The saturation field of the spin-½ Ising–Heisenberg bond-alternating chain

Each cell n ∈ ℤ has spins aₙ and bₙ of length ½ (ħ = 1), and

H = H₀ − h Sᶻ_total, with H₀ = Σₙ [aᶻₙbᶻₙ − 0.5 bₙ·aₙ₊₁].

Bracket h_sat, the least h at which the polarized state is a ground state.

Upper bounds are rounded up, after adding a tiny safety margin.

The polarized state has ⟨H₀⟩ = 1/4 − 0.5 × 1/4 = 0.125 per cell. A magnon (one spin lowered by a step) of momentum k costs an eigenvalue of h + T, where the Hermitian matrix T has

T_aa = −0.25, T_bb = −0.25, T_ab = −0.25 e^(−ik).

At every k, det(h + T) = h(h − 0.5). The largest root in h is the same at every k (a flat band). Below it a magnon lowers the energy, so h_sat ≥ h₁ = 0.5.

For each spin let ν = ½ − Sᶻ and β = S⁺. Then, summing the quadratic form over sites, H = const + β†(h + T)β + V, with

V = Σₙ [ν(aₙ)ν(bₙ) − 0.5 ν(bₙ)ν(aₙ₊₁)].

At h = 0.5, with |A|² = A†A, β†(h + T)β = Σₙ [(1/4) |b⁺ₙ − a⁺ₙ₊₁|²]. Magnons attract through ν(bₙ)ν(aₙ₊₁), so h₁ might not suffice.

From above, H is the sum of the translates of

K = aᶻ₁bᶻ₁ − (1/2) b₁·a₂ − h[(1/2) (aᶻ₁ + aᶻ₂) + bᶻ₁],

whose polarized state lies below all its states with 1, 2 and 3 magnons beyond h ≈ 1.00000, 0.333 and 0.000, so h_sat ≤ 1.00001. Adding to K the best terms that cancel between translates gives 0.50001.

So 0.5 ≤ h_sat ≤ 0.50001, which is within 0.00001 of h₁. The upper bound comes from K with the best terms added, by a separate certificate that is not printed.

With coupling g on bₙ·aₙ₊₁, the cluster a₁…a₃ confirms each h₁ as h_sat to 0.00001:

g | h₁ | reached at
each of −0.25, −0.75, −1, −1.5 and −2 | 0.5 | every k